Raising a lower bound with T1 and T2 operators, a few at a time: 6 electrons in 5 orbitals of acetylene beside the allyl anion, 1.90 Å apart

Acetylene beside the allyl anion, stacked in parallel 1.90 Å apart (atoms 1 to 4 are the first one's). Bond lengths in Å: C1–C2 1.19; C2–H4 1.05; C6–C7 1.37. We keep 6 electrons in 5 localized RHF/6-31G orbitals, and freeze the other 32. Filled in the mean field: 1 = σ(C2–H4), 2 = π(C1–C2), 3 = π(C6–C7). Empty: 4 = π*(C1–C2), 5 = σ*(C2–H4).

Let a_p and b_p remove an up and a down electron from orbital p, and E_pq = a_p†a_q + b_p†b_q. Then H = Σ h_pq E_pq + ½ Σ (pq|rs) (E_pq E_rs − δ_qr E_ps) is defined by these rounded integrals, with h_pq = h_qp and (pq|rs) = (qp|rs) = (rs|pq). Any others are set to zero. That can drop small repulsion integrals, apart from their mean field, which we add to h. With that and the rounding, this H is only a model of the active space. Energies are in millihartree.
h11 = −2312, h22 = −1877, h33 = −1422, h44 = −1510, h55 = −1340, h12 = −6, h13 = −5, h14 = 20, h15 = −202, h23 = 47, h24 = 173, h25 = −2, h34 = 83, h35 = 9, h45 = −1
(11|11) = 700, (11|22) = 374, (11|33) = 191, (11|44) = 401, (11|55) = 668, (22|22) = 476, (22|33) = 244, (22|44) = 475, (22|55) = 367, (33|33) = 451, (33|44) = 254, (33|55) = 187, (44|44) = 499, (44|55) = 393, (55|55) = 690
(12|12) = 20, (13|13) = 4, (14|14) = 32, (15|15) = 162, (23|23) = 7, (24|24) = 132, (25|25) = 14, (34|34) = 12, (45|45) = 23
(11|12) = 9, (11|13) = −9, (11|14) = −9, (11|15) = 12, (11|23) = 22, (11|24) = −123, (11|25) = −5, (11|34) = −36, (11|35) = −3, (11|45) = −3, (22|13) = −3, (22|15) = 80, (22|23) = 4, (22|25) = 3, (22|34) = −34, (22|35) = −3, (33|13) = 8, (33|14) = −6, (33|15) = 22, (33|23) = −15, (33|24) = 24, (33|25) = 3, (33|34) = 29, (33|35) = 3, (33|45) = −3, (44|15) = 90, (44|23) = 4, (44|25) = 5, (44|34) = −34, (44|35) = −3, (55|12) = 10, (55|13) = −7, (55|14) = −9, (55|15) = −17, (55|23) = 21, (55|24) = −119, (55|25) = −5, (55|34) = −34, (55|45) = −4
(12|13) = 5, (12|14) = −24, (12|15) = −4, (12|25) = 15, (12|35) = 3, (12|45) = −19, (13|14) = −6, (13|25) = 4, (13|45) = −5, (14|24) = 4, (14|25) = −18, (14|35) = −4, (14|45) = 25, (15|23) = 7, (15|24) = −36, (15|25) = 5, (15|34) = −11, (15|35) = −3, (15|45) = −4, (23|24) = −20, (24|34) = 9, (24|45) = 5, (25|35) = 3, (25|45) = −17, (35|45) = −4

E₀ is the lowest energy of this finite-basis H for 6 electrons with total spin 0. ⟨H⟩ is linear in the moments γ_pq = ⟨E_pq⟩ and Γ(pq|rs) = ⟨E_pq E_rs⟩ − δ_qr γ_ps, the spin-free one- and two-electron reduced density matrices (RDMs). As H is real, we can take the state to be real, with γ_pq = γ_qp and Γ(pq|rs) = Γ(rs|pq) = Γ(qp|sr). Minimizing ⟨H⟩ over all values of the moments that meet a chosen set of necessary conditions is a semidefinite program, and gives a lower bound (the variational 2-RDM method, or bootstrap).

Our operators are the excitations E_pq, the triplet excitations M_pq = √6 b_p†a_q, the singlet pairs S_pq = b_q a_p + b_p a_q, the triplet pairs T_pq = √6 a_q a_p, the hole pairs S† and T†, and c_p = √2 a_p and c†. The square roots only clear fractions. Averaging a state over all directions of its spin leaves γ and Γ unchanged, so we always do so, for trial states too. Then γ and Γ determine the averages of our operators' products, through ⟨a_p†a_q⟩ = γ_pq/2, ⟨a_p†b_r†b_s a_q⟩ = [2Γ(pq|rs) + Γ(ps|rq)]/6 and ⟨a_p†a_r†a_s a_q⟩ = [Γ(pq|rs) − Γ(ps|rq)]/6, and the same with a and b exchanged.

The N-representability conditions that we impose are:
- Sum rules, two for the number of electrons and one for the total spin: Σ γ_pp = 6, Σ_r Γ(pq|rr) = 5γ_pq and Σ_r Γ(pr|rq) = −γ_pq.
- The square O†O has ⟨O†O⟩ ≥ 0 for every real combination O of the operators in a chosen basis, so that their moment matrix ⟨A†B⟩ is positive semidefinite. It has a block for each type of operator, and the constant 1 counts as type E. Complete blocks give the P (S, T), Q (S†, T†) and G (E, M) conditions.

For a cubic operator O, the three-body terms cancel in the anticommutator {O†, O} = O†O + OO†, which we take as its square. So ⟨{O†, O}⟩ ≥ 0 is one more condition on the same moments (Erdahl). Cubic operators in the basis get blocks of their own, with entries ⟨{A†, B}⟩. The blocks Ec and Ma hold the products E_pq c_r (spin 1/2) and M_pq a_r (spin 3/2), and if complete they give the T2 condition. Sc and Ta hold S_pq c_r (spin 1/2) and T_pq a_r (spin 3/2), and give T1. Not all are independent, as S_pq c_r + S_qr c_p + S_rp c_q = 0. As in the T2′ condition, block Ec can also take linear operators L′ and L″, through ⟨(O + L′)†(O + L′) + (O + L″)(O + L″)†⟩ ≥ 0. We still write this as ⟨{O†, O}⟩, counting L′ and L″ among O's terms and marking them, as in c1′ and c1″.

This H is small enough to diagonalize, so we do that first. To make a trial state, we take the main kets of the exact lowest state, and optimize and round their amplitudes. This trial state, which we don't normalize, gives an upper bound. In its kets, pq creates the singlet pair a_p†b_q† + a_q†b_p†, and pp creates a_p†b_p†.
ψ = 1000|11 22 33⟩ − 151|11 33 44⟩ − 84|22 33 55⟩ + 22|11 23 44⟩ − 20|12 33 45⟩ − 15|22 33 44⟩ + 14|33 44 55⟩ − 10|11 22 44⟩ + 7|11 22 34⟩ − 5|11 33 55⟩ − 5|13 22 45⟩ + 3|11 24 33⟩ + 3|12 33 55⟩ + 3|15 22 34⟩ + 3|15 24 33⟩ + 2|12 33 44⟩ − 2|13 22 55⟩ − 2|23 44 55⟩ + |11 23 55⟩
Its energy is U ≈ −6458.324, and its correlation energy, counted from its first ket, is 37. The orbitals hold 1.98, 1.95, 2.00, 0.05 and 0.02 electrons. By the gap we mean U minus the lower bound, and by a gain or loss a rise or fall of the lower bound. We also use E₀ to judge our progress and decide when to stop.

We start with every linear and quadratic operator in the basis. The bound is then −6459.963.

At each step we look for single operators or small groups that would rule out the current minimizer, and shortlist them, mainly by cheap estimates that use ψ. We try each candidate by solving again, and keep the one that raises the bound most per operator. Those that we show or work through are picked afterwards: the winner, and a sample that favours large gains and violations. Choices are made before rounding, and ties or very near ties are broken arbitrarily. Gains, losses and computed bounds follow from the rounded gaps, so a very small gain or loss shows as zero. Moments, matrix entries, weights and other diagnostics are each rounded from unrounded values, so they can disagree in the last digits, or show as zero when small. Numbers are computed in floating point unless they are called proved. Proved bounds are rounded outwards, and the windows between them come from the printed numbers, as do percentages. By the minimizer we mean the optimal moments, taken near their analytic centre if they aren't unique.

In tables, O combines the new operators, and perhaps some already in the basis, so that its square has a negative average at the minimizer.

Steps 1 to 5, showing only what we keep:
step | gap | add | O | ⟨{O†, O}⟩ | in ψ | gain
1 | 1.639 | S11c4, S12c5 | S12c5 − 0.2 S11c4 | −0.0084 | 0.0010 | 0.633
2 | 1.006 | S22c4 | S22c4 − 0.2 S11c4 | −0.0037 | 0.0051 | 0.221
3 | 0.785 | S23c4, S44c2 | S22c4 + 0.4 S23c4 − 0.4 S44c2 − 0.1 S11c4 | −0.0042 | 0.00068 | 0.192
4 | 0.593 | S55c4 | S12c5 − 0.16 S11c4 + 0.01 S55c4 | −0.00066 | 0.00027 | 0.097
5 | 0.496 | S15c2 | S15c2 + 0.9 S22c4 + 0.4 S23c4 − 0.01 S55c4 | −0.0017 | 0.00078 | 0.078

The dual solution is a certificate: it writes ⟨H⟩ as the bound plus nonnegative terms, such as weighted squares. A term's slack is its value in ψ, so the slacks add up to the gap and show where the bound, or ψ, falls short. In a tight certificate, an operator's square can therefore have a large weight only if the operator nearly annihilates ψ. A certificate's split into squares isn't unique, so squares that we quote in different places can come from different splits. If a square averages to −v at the minimizer, forcing it up to zero should raise the bound by about kv²/2, where k is its stiffness. A new operator often gains more than that, since it allows other squares too. One extra solve gives the stiffness of every square: 1/k = gᵀ(∇²Φ)⁻¹g, where g is the gradient of that average with respect to the independent moments, and Φ = −μ Σ log det is the interior-point solver's barrier, summed over the blocks and scalar inequalities, at the central path's point with μ = gap/200.

Step 6. The gap is 0.418. We try 46 candidates, and show 14.
Slack in each block or other part of the certificate, leaving out any that rounds to zero: E 0.149, M 0.055, S 0.029, S† 0.032, T† 0.090, Sc 0.063.
Terms with most slack, taking at most one from each block: the square of E15 − 0.52 E55 − 0.51 E11 + 0.97 + … with weight 223 has 0.10; the square of T24† − 0.8 T15† + 0.19 T34† − 0.07 T14† + … with weight 63 has 0.09; the square of S12c5 + 0.46 S22c4 + 0.27 S15c2 + 0.21 S23c4 + … with weight 170 has 0.043.
(a) The minimizer has γ44 = 0.0496 (0.0491 in ψ) and Γ(14|41) = −0.04796 (−0.04774 in ψ; coefficient 32 in ⟨H⟩, counting every term with this moment). For A = S14c5 and B = S55c2,
⟨{A†, A}⟩ = 4 − 2γ11 − 2γ44 − 2γ55 + 2Γ(11|44) + Γ(11|55) + 2Γ(14|41) + Γ(44|55) = 0.0001
⟨{A†, B}⟩ = −2Γ(12|45) − 2Γ(15|42) = −0.015, ⟨{B†, B}⟩ = 8 − 4γ22 − 8γ55 + 4Γ(22|55) + 4Γ(55|55) = 0.23
So O = A + 0.06B has ⟨{O†, O}⟩ = −0.00087, against 0.00010 in ψ.
Adding S14c5 and S55c2 would give the enlarged matrix the lowest eigenvalue −0.0010, whose eigenvector's square has stiffness 31000, which suggests a gain of 0.016. They gain 0.034, and separately they gain 0.002 and 0.010.
(b) The minimizer has Γ(15|51) = −0.00020 (−0.00054 in ψ; coefficient 162 in ⟨H⟩). For A = M21a5 and B = M12a5,
⟨{A†, A}⟩ = 3γ22 − 2Γ(11|22) + Γ(11|55) − Γ(12|21) − Γ(15|51) − 2Γ(22|55) − Γ(25|52) = 0.0005
⟨{A†, B}⟩ = −3Γ(12|12) = −0.0162, ⟨{B†, B}⟩ = 3γ11 − 2Γ(11|22) − 2Γ(11|55) − Γ(12|21) − Γ(15|51) + Γ(22|55) − Γ(25|52) = 0.17
So O = A + 0.1B has ⟨{O†, O}⟩ = −0.0010, against 0.00025 in ψ.
Adding M12a5 and M21a5 would give eigenvalue −0.0010 and stiffness 75000, so we expect 0.038. They gain 0.054, though neither helps alone.
(c) The minimizer has Γ(12|31) = 0.0075 (0.0080 in ψ; coefficient 10 in ⟨H⟩) and Γ(12|45) = 0.0212 (0.0201 in ψ; coefficient −38 in ⟨H⟩). For A = S12c5, B = S13c5, C = S11c4 and D = S55c4,
⟨{A†, A}⟩ = 4 − 2γ11 − 2γ22 − 2γ55 + 2Γ(11|22) + Γ(11|55) + 2Γ(12|21) + Γ(22|55) = 0.00827
⟨{A†, B}⟩ = −2γ23 + 2Γ(11|23) + 2Γ(12|31) + Γ(23|55) = 0.00115, ⟨{B†, B}⟩ = 4 − 2γ11 − 2γ33 − 2γ55 + 2Γ(11|33) + Γ(11|55) + 2Γ(13|31) + Γ(33|55) = 0.0027
⟨{A†, C}⟩ = 2Γ(12|45) = 0.04235, ⟨{B†, C}⟩ = 2Γ(13|45) = 0.0098, ⟨{C†, C}⟩ = 8 − 8γ11 − 4γ44 + 4Γ(11|11) + 4Γ(11|44) = 0.2371
⟨{A†, D}⟩ = −2Γ(14|25) − 2Γ(15|24) = −0.179, ⟨{B†, D}⟩ = −2Γ(14|35) − 2Γ(15|34) = −0.059, ⟨{C†, D}⟩ = 4Γ(15|15) = −0.668, ⟨{D†, D}⟩ = 8 − 4γ44 − 8γ55 + 4Γ(44|55) + 4Γ(55|55) = 7.74
So O = A + 0.4B − 0.16C + 0.01D has ⟨{O†, O}⟩ = −0.00026, against 0.00045 in ψ.
Adding S13c5 would give eigenvalue −0.00044 and stiffness 66000, so we expect 0.006. It gains 0.023.
Gains from other candidates: S11c2 → 0.012; S12c4 → 0.003; S14c3 → 0.002; S14c5 → 0.002; S14c5, S45c1 and S55c2 → 0.039; S15c3 → 0.014; S24c1 → 0.003; S24c3 → 0.009; S34c2 → 0.009; S44c5 → 0.024; S45c1 → 0.022.
We keep M12a5 and M21a5.

Step 7. The gap is 0.364. We try 51 candidates, and show 11.
(a) The minimizer has Γ(23|55) = −0.00095 (−0.00067 in ψ; coefficient 42 in ⟨H⟩). For A = S15c2, B = S12c5 and C = S35c1,
⟨{A†, A}⟩ = 4 − 2γ11 − 2γ22 − 2γ55 + Γ(11|22) + 2Γ(11|55) + 2Γ(15|51) + Γ(22|55) = 0.00366
⟨{A†, B}⟩ = −2 + γ11 + γ22 + γ55 − Γ(11|22) − Γ(11|55) − Γ(12|21) − Γ(15|51) + Γ(25|52) = −0.00513, ⟨{B†, B}⟩ = 4 − 2γ11 − 2γ22 − 2γ55 + 2Γ(11|22) + Γ(11|55) + 2Γ(12|21) + Γ(22|55) = 0.00764
⟨{A†, C}⟩ = γ23 + Γ(12|31) − Γ(23|55) − Γ(25|53) = 0.00118, ⟨{B†, C}⟩ = γ23 − Γ(11|23) − Γ(12|31) − Γ(23|55) − Γ(25|53) = −0.00043, ⟨{C†, C}⟩ = 4 − 2γ11 − 2γ33 − 2γ55 + Γ(11|33) + Γ(11|55) + 2Γ(33|55) + 2Γ(35|53) = 0.0020
So O = A + 0.6B − 0.4C has ⟨{O†, O}⟩ = −0.00016, against 0.000054 in ψ.
Adding S35c1 would give eigenvalue −0.00020 and stiffness 170000, so we expect 0.003. It gains 0.015.
(b) The minimizer has Γ(14|24) = −0.014 (−0.004 in ψ; coefficient 8 in ⟨H⟩). For A = S12c5, B = S11c4, C = S44c5 and D = S55c4,
⟨{A†, A}⟩ = 4 − 2γ11 − 2γ22 − 2γ55 + 2Γ(11|22) + Γ(11|55) + 2Γ(12|21) + Γ(22|55) = 0.00764
⟨{A†, B}⟩ = 2Γ(12|45) = 0.04075, ⟨{B†, B}⟩ = 8 − 8γ11 − 4γ44 + 4Γ(11|11) + 4Γ(11|44) = 0.2379
⟨{A†, C}⟩ = 4Γ(14|24) = −0.0552, ⟨{B†, C}⟩ = −4Γ(14|15) = 0.012, ⟨{C†, C}⟩ = 8 − 8γ44 − 4γ55 + 4Γ(44|44) + 4Γ(44|55) = 7.74
⟨{A†, D}⟩ = −2Γ(14|25) − 2Γ(15|24) = −0.1713, ⟨{B†, D}⟩ = 4Γ(15|15) = −0.669, ⟨{C†, D}⟩ = 4γ45 − 4Γ(44|45) − 4Γ(45|55) = 0.00, ⟨{D†, D}⟩ = 8 − 4γ44 − 8γ55 + 4Γ(44|55) + 4Γ(55|55) = 7.74
So O = A − 0.14B + 0.01C + 0.01D has ⟨{O†, O}⟩ = −0.00025, against 0.00064 in ψ.
Adding S44c5 would give eigenvalue −0.00051 and stiffness 98000, so we expect 0.013. It gains 0.036.
Gains from other candidates: M32a4 → 0.015; M33a5 → 0.002; M41a5 → 0.028; S13c4 → 0.006; S15c4 → 0.005; S23c5 → 0.014; S25c3 → 0.009; S44c3 → 0.001; S55c2 → 0.007.
We keep S44c5, which takes three electrons from π*(C1–C2) and σ*(C2–H4). The new certificate has S44c5 in the square of S12c5 + 0.42 S15c2 − 0.26 S22c4 + 0.003 S44c5 + …, with weight 230, and its cross terms with S44c5 supply 4.3 of the coefficient 8 of Γ(14|24) in ⟨H⟩.

Step 8. The gap is 0.328. We try 51 candidates, and show 9.
(a) The minimizer has Γ(12|12) = 0.0060 (0.0052 in ψ; coefficient 20 in ⟨H⟩). For A = M21a5, B = M32a4 and C = M12a5,
⟨{A†, A}⟩ = 3γ22 − 2Γ(11|22) + Γ(11|55) − Γ(12|21) − Γ(15|51) − 2Γ(22|55) − Γ(25|52) = 0.00187
⟨{A†, B}⟩ = 0, ⟨{B†, B}⟩ = 3γ33 − 2Γ(22|33) + Γ(22|44) − Γ(23|32) − Γ(24|42) − 2Γ(33|44) − Γ(34|43) = 0.0034
⟨{A†, C}⟩ = −3Γ(12|12) = −0.01809, ⟨{B†, C}⟩ = −2Γ(13|45) − Γ(15|43) = −0.0067, ⟨{C†, C}⟩ = 3γ11 − 2Γ(11|22) − 2Γ(11|55) − Γ(12|21) − Γ(15|51) + Γ(22|55) − Γ(25|52) = 0.175
So O = A + 0.2B + 0.1C has ⟨{O†, O}⟩ = −0.00013, against 0.00017 in ψ.
Adding M32a4 would give eigenvalue −0.00014 and stiffness 3200000, so we expect 0.031. It gains 0.016.
(b) The minimizer has γ24 = 0.0037 (0.0046 in ψ; coefficient 346 in ⟨H⟩) and Γ(12|41) = −0.0036 (−0.0046 in ψ; coefficient −48 in ⟨H⟩). For A = M21a5, B = M41a5 and C = M12a5,
⟨{A†, A}⟩ = 3γ22 − 2Γ(11|22) + Γ(11|55) − Γ(12|21) − Γ(15|51) − 2Γ(22|55) − Γ(25|52) = 0.00187
⟨{A†, B}⟩ = 3γ24 − 2Γ(11|24) − Γ(12|41) − 2Γ(24|55) − Γ(25|54) = −0.00116, ⟨{B†, B}⟩ = 3γ44 − 2Γ(11|44) + Γ(11|55) − Γ(14|41) − Γ(15|51) − 2Γ(44|55) − Γ(45|54) = 0.0023
⟨{A†, C}⟩ = −3Γ(12|12) = −0.0181, ⟨{B†, C}⟩ = −3Γ(12|14) = −0.0003, ⟨{C†, C}⟩ = 3γ11 − 2Γ(11|22) − 2Γ(11|55) − Γ(12|21) − Γ(15|51) + Γ(22|55) − Γ(25|52) = 0.175
So O = A + 0.4B + 0.1C has ⟨{O†, O}⟩ = −0.00058, against 0.00048 in ψ.
Adding M41a5 would give eigenvalue −0.00049 and stiffness 130000, so we expect 0.016. It gains 0.029.
(c) The minimizer has Γ(14|14) = −0.036 (−0.029 in ψ; coefficient 32 in ⟨H⟩). For A = S11c5 and B = S44c5,
⟨{A†, A}⟩ = 8 − 8γ11 − 4γ55 + 4Γ(11|11) + 4Γ(11|55) = 0.00216
⟨{A†, B}⟩ = 4Γ(14|14) = −0.142, ⟨{B†, B}⟩ = 8 − 8γ44 − 4γ55 + 4Γ(44|44) + 4Γ(44|55) = 7.74
So O = A + 0.02B has ⟨{O†, O}⟩ = −0.00042, against 0.00038 in ψ.
Adding S11c5 would give eigenvalue −0.00076 and stiffness 19000, so we expect 0.005. It gains 0.006.
Gains from other candidates: M24a5 → 0.002; M41a5, M52a5 and M54a5 → 0.039; M41a5 and M54a5 → 0.034; S11c5 and S14c5 → 0.022; S24c1 → 0.001; S45c1 → 0.028.
We keep M41a5, which takes two electrons from σ(C2–H4) and σ*(C2–H4) and puts one into π*(C1–C2). Since M41a5 takes an electron from the nearly empty σ*(C2–H4), and its adjoint puts an electron into the nearly full σ(C2–H4), both nearly annihilate ψ, and its square averages to only 0.0016 there. The new certificate has M41a5 in the square of M21a5 + 0.2 M41a5 + 0.1 M12a5, with weight 132, and its cross terms with M41a5 supply −106 of the coefficient −246 of Γ(11|24) in ⟨H⟩.

Step 9. The gap is 0.299. We try 51 candidates, and show 10.
Slack by part: E 0.107, M 0.034, S 0.036, S† 0.028, T† 0.004, Ma 0.040, Sc 0.050.
add | lowest eigenvector of the enlarged matrix | eigenvalue −v | eigenvector's square in ψ | k | kv²/2 | gain
M13a5 | M21a5 + 0.2 M41a5 + 0.09 M12a5 + 0.04 M13a5 | −0.000067 | 0.00030 | 2200000 | 0.005 | 0.007
M32a4 | M21a5 + 0.2 M32a4 + 0.2 M41a5 + 0.1 M12a5 | −0.00014 | 0.00022 | 3500000 | 0.034 | 0.020
M52a5, M54a5 | 0.7 M54a5 − 0.6 M41a5 − 0.3 M21a5 − 0.2 M52a5 + … | −0.00068 | 0.00024 | 40000 | 0.009 | 0.010
S11c2 | 0.7 S22c4 − 0.4 S15c2 − 0.4 S44c2 − 0.007 S11c2 + … | −0.00022 | 0.00054 | 140000 | 0.003 | 0.008
S11c5 | 0.9 S11c5 + 0.3 S12c5 − 0.2 S15c2 − 0.07 S11c4 + … | −0.00062 | 0.00031 | 22000 | 0.004 | 0.006
S15c3 | 0.9 S15c2 + 0.3 S15c3 + 0.2 S22c4 + 0.2 S23c4 + … | −0.00013 | 0.00027 | 190000 | 0.002 | 0.004
S22c5 | 0.9 S12c5 − 0.3 S22c4 − 0.2 S15c2 + 0.08 S22c5 + … | −0.00026 | 0.00027 | 220000 | 0.007 | 0.025
S24c5, S25c4 | 0.6 S25c4 + 0.6 S22c4 − 0.4 S24c5 + 0.3 S23c4 + … | −0.0012 | 0.00022 | 6200 | 0.004 | 0.006
S34c2 | 0.6 S15c2 − 0.6 S22c4 − 0.4 S23c4 − 0.2 S34c2 + … | −0.00013 | 0.00036 | 170000 | 0.001 | 0.006
S55c1 | 0.9 S12c5 + 0.4 S15c2 + 0.2 S55c1 − 0.1 S22c4 + … | −0.00011 | 0.00016 | 64000 | <0.001 | 0.002
We keep S22c5, which takes three electrons from π(C1–C2) and σ*(C2–H4). Since S22c5 takes an electron from the nearly empty σ*(C2–H4), and its adjoint puts an electron into the nearly full π(C1–C2), both nearly annihilate ψ, and its square averages to only 0.23 there. The new certificate has S22c5 in the square of S12c5 + 0.39 S15c2 − 0.13 S22c4 + 0.03 S22c5 + …, with weight 278, and its cross terms with S22c5 supply 20 of the coefficient 20 of Γ(12|55) in ⟨H⟩.

Step 10. The gap is 0.274. We try 50 candidates, and show 13.
(a) The minimizer has Γ(14|54) = −0.00034 (0.00000 in ψ; coefficient 50 in ⟨H⟩). For A = M54a5, B = M41a5 and C = M12a5,
⟨{A†, A}⟩ = 3γ55 − Γ(44|55) − 2Γ(45|54) − 3Γ(55|55) = 0.00019
⟨{A†, B}⟩ = −3Γ(14|54) = 0.00103, ⟨{B†, B}⟩ = 3γ44 − 2Γ(11|44) + Γ(11|55) − Γ(14|41) − Γ(15|51) − 2Γ(44|55) − Γ(45|54) = 0.0020
⟨{A†, C}⟩ = −Γ(12|45) − 2Γ(15|42) = 0.0068, ⟨{B†, C}⟩ = −3Γ(12|14) = 0.000, ⟨{C†, C}⟩ = 3γ11 − 2Γ(11|22) − 2Γ(11|55) − Γ(12|21) − Γ(15|51) + Γ(22|55) − Γ(25|52) = 0.18
So O = A − 0.4B − 0.04C has ⟨{O†, O}⟩ = −0.00057, against 0.00037 in ψ.
Adding M54a5 would give eigenvalue −0.00049 and stiffness 46000, so we expect 0.006. It gains 0.006.
(b) The minimizer has γ24 = 0.0034 (0.0046 in ψ; coefficient 346 in ⟨H⟩) and Γ(22|55) = 0.0301 (0.0296 in ψ). For A = M21a5, B = M32a4, C = M41a5 and D = M12a5,
⟨{A†, A}⟩ = 3γ22 − 2Γ(11|22) + Γ(11|55) − Γ(12|21) − Γ(15|51) − 2Γ(22|55) − Γ(25|52) = 0.00184
⟨{A†, B}⟩ = 0, ⟨{B†, B}⟩ = 3γ33 − 2Γ(22|33) + Γ(22|44) − Γ(23|32) − Γ(24|42) − 2Γ(33|44) − Γ(34|43) = 0.0031
⟨{A†, C}⟩ = 3γ24 − 2Γ(11|24) − Γ(12|41) − 2Γ(24|55) − Γ(25|54) = −0.00041, ⟨{B†, C}⟩ = 0, ⟨{C†, C}⟩ = 3γ44 − 2Γ(11|44) + Γ(11|55) − Γ(14|41) − Γ(15|51) − 2Γ(44|55) − Γ(45|54) = 0.0020
⟨{A†, D}⟩ = −3Γ(12|12) = −0.01756, ⟨{B†, D}⟩ = −2Γ(13|45) − Γ(15|43) = −0.0066, ⟨{C†, D}⟩ = −3Γ(12|14) = −0.0002, ⟨{D†, D}⟩ = 3γ11 − 2Γ(11|22) − 2Γ(11|55) − Γ(12|21) − Γ(15|51) + Γ(22|55) − Γ(25|52) = 0.176
So O = A + 0.2B + 0.2C + 0.1D has ⟨{O†, O}⟩ = −0.00014, against 0.00022 in ψ.
Adding M32a4 would give eigenvalue −0.00014 and stiffness 3500000, so we expect 0.034. It gains 0.019.
Gains from other candidates: M11a2 → 0.003; M11a5 → 0.003; M14a5 → 0.014; M31a5 → 0.018; M41a2 → 0.003; S11c2 → 0.008; S11c5 → 0.005; S11c5, S24c5 and S55c1 → 0.025; S15c4 → 0.005; S24c5 → 0.002; S35c1 → 0.013.
We keep M32a4, which takes two electrons from π(C1–C2) and π*(C1–C2) and puts one into π(C6–C7).

Step 11. The gap is 0.255. We try 51 candidates, and show 8.
Terms with most slack: the square of E15 + 0.17 E24 − 0.15 E55 + 0.18 + … with weight 434 has 0.06; the square of M21a5 + 0.21 M32a4 + 0.2 M41a5 + 0.1 M12a5 with weight 141 has 0.033; the square of S22c4 + 0.51 S23c4 − 0.23 S44c2 + 0.11 S15c2 + … with weight 48 has 0.021.
(a) The minimizer has γ25 = 0.0030 (0.0000 in ψ; coefficient −4 in ⟨H⟩). For A = S25c4, B = S24c5 and C = S22c4,
⟨{A†, A}⟩ = 4 − 2γ22 − 2γ44 − 2γ55 + Γ(22|44) + 2Γ(22|55) + 2Γ(25|52) + Γ(44|55) = 0.00096
⟨{A†, B}⟩ = −2 + γ22 + γ44 + γ55 − Γ(22|44) − Γ(22|55) − Γ(24|42) − Γ(25|52) + Γ(45|54) = 0.00189, ⟨{B†, B}⟩ = 4 − 2γ22 − 2γ44 − 2γ55 + 2Γ(22|44) + Γ(22|55) + 2Γ(24|42) + Γ(44|55) = 0.0032
⟨{A†, C}⟩ = −4γ25 + 4Γ(22|25) + 2Γ(25|44) = −0.0006, ⟨{B†, C}⟩ = 2γ25 − 2Γ(22|25) + 2Γ(24|45) = 0.0005, ⟨{C†, C}⟩ = 8 − 8γ22 − 4γ44 + 4Γ(22|22) + 4Γ(22|44) = 0.005
So O = A − 0.6B + 0.2C has ⟨{O†, O}⟩ = −0.00032, against 0.00037 in ψ.
Adding S24c5 and S25c4 would give eigenvalue −0.0010 and stiffness 5900, so we expect 0.003. They gain 0.004, and separately they gain 0.002 and 0.001.
(b) The minimizer has γ24 = 0.0034 (0.0046 in ψ; coefficient 346 in ⟨H⟩) and Γ(12|41) = −0.0034 (−0.0046 in ψ; coefficient −48 in ⟨H⟩). For A = M21a5, B = M41a5, C = M12a5 and D = M14a5,
⟨{A†, A}⟩ = 3γ22 − 2Γ(11|22) + Γ(11|55) − Γ(12|21) − Γ(15|51) − 2Γ(22|55) − Γ(25|52) = 0.00184
⟨{A†, B}⟩ = 3γ24 − 2Γ(11|24) − Γ(12|41) − 2Γ(24|55) − Γ(25|54) = −0.00039, ⟨{B†, B}⟩ = 3γ44 − 2Γ(11|44) + Γ(11|55) − Γ(14|41) − Γ(15|51) − 2Γ(44|55) − Γ(45|54) = 0.00201
⟨{A†, C}⟩ = −3Γ(12|12) = −0.0170, ⟨{B†, C}⟩ = −3Γ(12|14) = −0.0002, ⟨{C†, C}⟩ = 3γ11 − 2Γ(11|22) − 2Γ(11|55) − Γ(12|21) − Γ(15|51) + Γ(22|55) − Γ(25|52) = 0.177
⟨{A†, D}⟩ = −3Γ(12|14) = −0.0002, ⟨{B†, D}⟩ = −3Γ(14|14) = 0.1018, ⟨{C†, D}⟩ = −2Γ(11|24) − Γ(12|41) + Γ(24|55) − Γ(25|54) = −0.010, ⟨{D†, D}⟩ = 3γ11 − 2Γ(11|44) − 2Γ(11|55) − Γ(14|41) − Γ(15|51) + Γ(44|55) − Γ(45|54) = 5.81
So O = A + B + 0.1C − 0.02D has ⟨{O†, O}⟩ = −0.00030, against 0.00065 in ψ.
Adding M14a5 would give eigenvalue −0.00023 and stiffness 260000, so we expect 0.007. It gains 0.012.
Gains from other candidates: M11a4, M11a5 and M52a5 → 0.013; M51a4 and M54a5 → 0.014; S12c4 → 0.005; S15c4 → 0.004; S35c1 → 0.010; S45c1 → 0.009.
We keep M14a5, which takes two electrons from π*(C1–C2) and σ*(C2–H4) and puts one into σ(C2–H4). The new certificate has M14a5 in the square of M21a5 + 0.29 M41a5 + 0.2 M32a4 − 0.005 M14a5 + …, with weight 140.

Step 12. The gap is 0.243. We try 51 candidates, and show 13.
(a) The minimizer has Γ(25|52) = −0.0157 (−0.0151 in ψ; coefficient 14 in ⟨H⟩). For A = S25c4 and B = S24c5,
⟨{A†, A}⟩ = 4 − 2γ22 − 2γ44 − 2γ55 + Γ(22|44) + 2Γ(22|55) + 2Γ(25|52) + Γ(44|55) = 0.00094
⟨{A†, B}⟩ = −2 + γ22 + γ44 + γ55 − Γ(22|44) − Γ(22|55) − Γ(24|42) − Γ(25|52) + Γ(45|54) = 0.00188, ⟨{B†, B}⟩ = 4 − 2γ22 − 2γ44 − 2γ55 + 2Γ(22|44) + Γ(22|55) + 2Γ(24|42) + Γ(44|55) = 0.00321
So O = A − 0.6B has ⟨{O†, O}⟩ = −0.00016, against 0.00022 in ψ.
Adding S24c5 and S25c4 would give eigenvalue −0.00091 and stiffness 6400, so we expect 0.003. They gain 0.005, and separately they gain 0.002 and 0.002.
(b) The minimizer has Γ(14|54) = −0.00024 (0.00000 in ψ; coefficient 50 in ⟨H⟩) and Γ(14|14) = −0.033 (−0.029 in ψ; coefficient 32 in ⟨H⟩). For A = M41a5, B = M54a5 and C = M14a5,
⟨{A†, A}⟩ = 3γ44 − 2Γ(11|44) + Γ(11|55) − Γ(14|41) − Γ(15|51) − 2Γ(44|55) − Γ(45|54) = 0.0019
⟨{A†, B}⟩ = −3Γ(14|54) = 0.00072, ⟨{B†, B}⟩ = 3γ55 − Γ(44|55) − 2Γ(45|54) − 3Γ(55|55) = 0.0002
⟨{A†, C}⟩ = −3Γ(14|14) = 0.099, ⟨{B†, C}⟩ = 3γ15 − Γ(14|45) − 2Γ(15|44) − 3Γ(15|55) = −0.005, ⟨{C†, C}⟩ = 3γ11 − 2Γ(11|44) − 2Γ(11|55) − Γ(14|41) − Γ(15|51) + Γ(44|55) − Γ(45|54) = 5.81
So O = A − B − 0.02C has ⟨{O†, O}⟩ = −0.0012, against 0.00060 in ψ.
Adding M54a5 would give eigenvalue −0.00074 and stiffness 28000, so we expect 0.008. It gains 0.008.
(c) The minimizer has Γ(25|52) = −0.0157 (−0.0151 in ψ; coefficient 14 in ⟨H⟩). For A = S15c2, B = S12c5 and C = S35c1,
⟨{A†, A}⟩ = 4 − 2γ11 − 2γ22 − 2γ55 + Γ(11|22) + 2Γ(11|55) + 2Γ(15|51) + Γ(22|55) = 0.00368
⟨{A†, B}⟩ = −2 + γ11 + γ22 + γ55 − Γ(11|22) − Γ(11|55) − Γ(12|21) − Γ(15|51) + Γ(25|52) = −0.00512, ⟨{B†, B}⟩ = 4 − 2γ11 − 2γ22 − 2γ55 + 2Γ(11|22) + Γ(11|55) + 2Γ(12|21) + Γ(22|55) = 0.00755
⟨{A†, C}⟩ = γ23 + Γ(12|31) − Γ(23|55) − Γ(25|53) = 0.00125, ⟨{B†, C}⟩ = γ23 − Γ(11|23) − Γ(12|31) − Γ(23|55) − Γ(25|53) = −0.00061, ⟨{C†, C}⟩ = 4 − 2γ11 − 2γ33 − 2γ55 + Γ(11|33) + Γ(11|55) + 2Γ(33|55) + 2Γ(35|53) = 0.0020
So O = A + 0.6B − 0.4C has ⟨{O†, O}⟩ = −0.00013, against 0.000054 in ψ.
Adding S35c1 would give eigenvalue −0.00014 and stiffness 250000, so we expect 0.002. It gains 0.009.
Gains from other candidates: M11a2 → 0.002; M13a5 → 0.006; M31a5 → 0.008; M42a3 → 0.003; M51a2 → 0.008; S11c5 → 0.002; S11c5, S24c5 and S55c1 → 0.017; S22c3 → 0.007; S24c1 → 0.005; S45c1 → 0.006.
We keep S35c1, which takes three electrons from σ(C2–H4), π(C6–C7) and σ*(C2–H4). The new certificate has S35c1 in the square of S12c5 + 0.43 S15c2 − 0.11 S11c4 − 0.09 S35c1 + …, with weight 283, and its cross terms with S35c1 supply −11 of the coefficient −22 of Γ(15|43) in ⟨H⟩.

Step 13. The gap is 0.234. We try 51 candidates, and show 6.
add | eigenvector | −v | in ψ | k | kv²/2 | gain
M21a2 | M21a5 − 0.2 M21a2 + 0.2 M32a4 + 0.1 M41a5 + … | −0.00010 | 0.00027 | 64000 | <0.001 | 0.001
M31a5 | 0.9 M21a5 + 0.3 M31a5 + 0.1 M41a5 + 0.09 M12a5 + … | −0.00016 | 0.000087 | 490000 | 0.006 | 0.013
M54a5 | 0.8 M54a5 − 0.7 M41a5 + 0.06 M32a4 + 0.06 M21a5 + … | −0.00055 | 0.00018 | 39000 | 0.006 | 0.004
S11c5, S24c5, S55c1 | 0.5 S11c5 + 0.5 S55c1 + 0.4 S12c5 + 0.4 S24c5 + … | −0.00080 | 0.00025 | 22000 | 0.007 | 0.012
S14c5, S15c4 | 0.7 S14c5 − 0.5 S15c4 + 0.4 S22c4 + 0.3 S12c5 + … | −0.00091 | 0.00022 | 9200 | 0.004 | 0.012
S22c3 | 0.7 S22c4 + 0.6 S15c2 + 0.3 S23c4 − 0.008 S22c3 + … | −0.00025 | 0.00024 | 150000 | 0.005 | 0.007
We keep M31a5, which takes two electrons from σ(C2–H4) and σ*(C2–H4) and puts one into π(C6–C7).

Step 14. The gap is 0.221. We try 51 candidates, and show 8.
(a) The minimizer has Γ(14|54) = −0.00025 (0.00000 in ψ; coefficient 50 in ⟨H⟩) and Γ(14|14) = −0.034 (−0.029 in ψ; coefficient 32 in ⟨H⟩). For A = M41a5, B = M54a5 and C = M14a5,
⟨{A†, A}⟩ = 3γ44 − 2Γ(11|44) + Γ(11|55) − Γ(14|41) − Γ(15|51) − 2Γ(44|55) − Γ(45|54) = 0.0021
⟨{A†, B}⟩ = −3Γ(14|54) = 0.00074, ⟨{B†, B}⟩ = 3γ55 − Γ(44|55) − 2Γ(45|54) − 3Γ(55|55) = 0.0004
⟨{A†, C}⟩ = −3Γ(14|14) = 0.103, ⟨{B†, C}⟩ = 3γ15 − Γ(14|45) − 2Γ(15|44) − 3Γ(15|55) = −0.006, ⟨{C†, C}⟩ = 3γ11 − 2Γ(11|44) − 2Γ(11|55) − Γ(14|41) − Γ(15|51) + Γ(44|55) − Γ(45|54) = 5.81
So O = A − 0.9B − 0.02C has ⟨{O†, O}⟩ = −0.00092, against 0.00056 in ψ.
Adding M54a5 would give eigenvalue −0.00066 and stiffness 34000, so we expect 0.007. It gains 0.005.
(b) The minimizer has Γ(22|55) = 0.0301 (0.0296 in ψ). For A = M21a5, B = M31a5, C = M12a5 and D = M51a2,
⟨{A†, A}⟩ = 3γ22 − 2Γ(11|22) + Γ(11|55) − Γ(12|21) − Γ(15|51) − 2Γ(22|55) − Γ(25|52) = 0.00180
⟨{A†, B}⟩ = 3γ23 − 2Γ(11|23) − Γ(12|31) − 2Γ(23|55) − Γ(25|53) = −0.00047, ⟨{B†, B}⟩ = 3γ33 − 2Γ(11|33) + Γ(11|55) − Γ(13|31) − Γ(15|51) − 2Γ(33|55) − Γ(35|53) = 0.0036
⟨{A†, C}⟩ = −3Γ(12|12) = −0.01682, ⟨{B†, C}⟩ = −3Γ(12|13) = −0.0035, ⟨{C†, C}⟩ = 3γ11 − 2Γ(11|22) − 2Γ(11|55) − Γ(12|21) − Γ(15|51) + Γ(22|55) − Γ(25|52) = 0.1765
⟨{A†, D}⟩ = −3Γ(25|25) = 0.0177, ⟨{B†, D}⟩ = −3Γ(25|35) = 0.015, ⟨{C†, D}⟩ = 3Γ(15|15) = −0.502, ⟨{D†, D}⟩ = 3γ55 + Γ(11|22) − 2Γ(11|55) − Γ(12|21) − Γ(15|51) − 2Γ(22|55) − Γ(25|52) = 5.81
So O = A + 0.2B + 0.12C + 0.007D has ⟨{O†, O}⟩ = −0.00018, against 0.00010 in ψ.
Adding M51a2 would give eigenvalue −0.00017 and stiffness 410000, so we expect 0.006. It gains 0.013.
Gains from other candidates: M51a3 → 0.003; S12c3 → 0.002; S15c3 → 0.002; S15c4 → 0.002; S22c3 → 0.006; S24c5 → 0.002.
We keep M51a2, which takes two electrons from σ(C2–H4) and π(C1–C2) and puts one into σ*(C2–H4). The new certificate has M51a2 in the square of M21a5 + 0.24 M41a5 + 0.15 M31a5 + 0.003 M51a2 + …, with weight 180.

Step 15. The gap is 0.208. We try 51 candidates, and show 7.
add | eigenvector | −v | in ψ | k | kv²/2 | gain
S12c4 | 0.9 S12c5 + 0.3 S15c2 + 0.2 S22c4 − 0.2 S12c4 + … | −0.000049 | 0.000086 | 1500000 | 0.002 | 0.007
M13a5 | M21a5 + 0.2 M31a5 + 0.2 M41a5 + 0.04 M13a5 + … | −0.000056 | 0.000059 | 2200000 | 0.003 | 0.007
M54a5 | 0.7 M54a5 − 0.6 M41a5 + 0.2 M31a5 + 0.1 M21a5 + … | −0.00058 | 0.00020 | 31000 | 0.005 | 0.004
S12c3 | 0.9 S12c5 − 0.3 S22c4 + 0.2 S15c2 − 0.002 S12c3 + … | −0.000018 | 0.00010 | 3500000 | 0.001 | 0.002
S14c5, S15c4 | 0.5 S14c5 − 0.5 S15c4 + 0.4 S12c5 + 0.4 S22c4 + … | −0.00081 | 0.00027 | 6900 | 0.002 | 0.005
S15c4 | 0.6 S22c4 + 0.4 S12c5 − 0.4 S15c4 − 0.3 S44c2 + … | −0.00047 | 0.00048 | 19000 | 0.002 | 0.003
S24c1 | 0.8 S12c5 + 0.5 S15c2 + 0.2 S24c1 − 0.1 S35c1 + … | −0.000065 | 0.000080 | 660000 | 0.001 | 0.006
We keep S12c4, which takes three electrons from σ(C2–H4), π(C1–C2) and π*(C1–C2). The new certificate has S12c4 in the square of S12c5 + 0.47 S15c2 − 0.14 S35c1 − 0.11 S11c4 − 0.08 S12c4 + …, with weight 273, and its cross terms with S12c4 supply all of the coefficient 18 of Γ(11|12) in ⟨H⟩.

Step 16, showing only what we keep:
step | gap | add | O | ⟨{O†, O}⟩ | in ψ | gain
16 | 0.201 | M13a5 | M21a5 + 0.2 M31a5 + 0.1 M12a5 + 0.04 M13a5 + 0.002 M51a2 | −0.000046 | 0.000058 | 0.007

Step 17. The gap is 0.194. We try 69 candidates, and show 7.
Slack by part: E 0.097, M 0.026, S 0.021, S† 0.019, T† 0.003, Ma 0.010, Sc 0.018.
Gains from some candidates: M11a4 → 0.005; M11a4, M51a4 and M54a5 → 0.013; M12a4 → 0.002; M54a5 → 0.003; S14c5 → 0.001; S15c3 → 0.001; S22c3 → 0.004.
A larger group can help where its members can't. So when progress is slow, we may also add many of a block's operators at once, and repeatedly drop those that the certificate needs least. Of the groups along the way that are small enough for one step (never over 14) and keep over 15% of the gain that the pruning starts with, we take the one that gains most per operator. Blocks that are hardly violated or lack fewer than four operators are left out. A dash means that the operators added gain too little to be worth pruning, or that pruning left no such group. In block Ec the pruning starts from only 64 of the missing operators.
block | lowest eigenvalue if complete | missing operators | gain from all | group left by pruning | its gain | per operator
Ec | −0.0017 | 135 | 0.161 | E11c2, E11c4, E12c1, E14c1, E22c2, E22c4, E24c2, E32c3, E33c2, E41c5, E42c3, E45c1, c2′ | 0.006 | 0.0005
Ma | −0.0021 | 42 | 0.124 | M11a4, M11a5, M21a2, M21a3, M31a4, M34a5, M41a2, M44a5, M51a4, M51a5 | 0.061 | 0.0061
Sc | −0.0023 | 39 | 0.117 | S11c2, S11c3, S11c5, S14c5, S22c3, S24c5, S33c2, S44c1, S45c1, S45c3, S55c1, S55c2, S55c3 | 0.082 | 0.0063
We keep S11c2, S11c3, S11c5, S14c5, S22c3, S24c5, S33c2, S44c1, S45c1, S45c3, S55c1, S55c2 and S55c3.

With 32 operators added, the bound is −6458.436 and the gap is 0.112. We stop here, because little is left to gain in this way.

To judge what completing one block would gain, we can add up kv²/2 over the negative eigenvectors that it would have at the last minimizer:
block | lowest eigenvalue | Σ kv²/2 | gain
Ec | −0.00086 | 0.10 | 0.079
Ma | −0.00059 | 0.035 | 0.042
Sc | −0.00062 | 0.020 | 0.035
Ta | 0 | 0 | 0.000
Completing every cubic block would leave a gap of 0.033.

To see which of the first 16 choices still matter, we take each out of the final basis in turn:
operators | gain when added | loss if removed now
S11c4, S12c5 | 0.633 | 0.072
S22c4 | 0.221 | 0.002
S23c4, S44c2 | 0.192 | 0.039
S55c4 | 0.097 | 0.033
S15c2 | 0.078 | 0.019
M12a5, M21a5 | 0.054 | 0.000
S44c5 | 0.036 | 0.027
M41a5 | 0.029 | 0.000
S22c5 | 0.025 | 0.011
M32a4 | 0.019 | 0.000
M14a5 | 0.012 | 0.000
S35c1 | 0.009 | 0.006
M31a5 | 0.013 | 0.000
M51a2 | 0.013 | 0.000
S12c4 | 0.007 | 0.003
M13a5 | 0.007 | 0.000

Call an orbital full if it holds over 1.5 electrons in ψ, empty if under 0.5, and otherwise half-full. This is what the bound loses when a whole class of operators is taken out of the basis, leaving aside the constant and any linear operators:
block | takes electrons from | puts them into | operators | loss
Ma | empty, full | full | 5 | 0.000
Ma | empty, empty | full | 1 | 0.000
Ma | empty, full | empty | 1 | 0.000
Ma | full, full | empty | 1 | 0.000
Sc | full, full, full | – | 4 | 0.046
Sc | empty, full, full | – | 9 | 0.130
Sc | empty, empty, full | – | 9 | 0.075
Sc | empty, empty, empty | – | 2 | 0.048

The sum-of-squares certificate for the conditions that we chose, rounded to rational numbers and verified in exact arithmetic, proves E₀ ≥ −6458.436. These are some of its main squares:
weight | operator | slack
112 | S22† − 0.21 S34† + 0.15 S44† + 0.07 S15† + … | 0.005
209 | S14c5 + 0.48 S45c1 − 0.33 S55c3 − 0.23 S12c5 + … | 0.008
186 | S12c5 + 0.32 S15c2 + 0.31 S45c1 − 0.11 S11c4 + … | 0.007
81 | S24c5 + 0.62 S55c1 + 0.1 S45c1 − 0.1 S44c2 + … | 0.007
65 | S45c1 + 0.43 S44c2 − 0.41 S55c3 + 0.16 S15c2 + … | 0.004
30 | S11c5 − 0.94 S44c2 + 0.65 S55c1 − 0.31 S22c4 + … | 0.006
To see why S22† and S44† go together, note that S22†|11 33 44⟩ = S44†|11 22 33⟩. These kets have amplitudes −151 and 1000 in ψ, so they cancel in S22† + 0.15 S44†. Its square averages to 0.00011 in ψ, against 0.089 for S22† alone.

With the trial state, we have proved −6458.436 ≤ E₀ ≤ −6458.323, a window of 0.113, or 0.31% of ψ's correlation energy. Our earlier diagonalization gave E₀ ≈ −6458.354, so the lower bound is off by 0.082 and the upper by 0.031.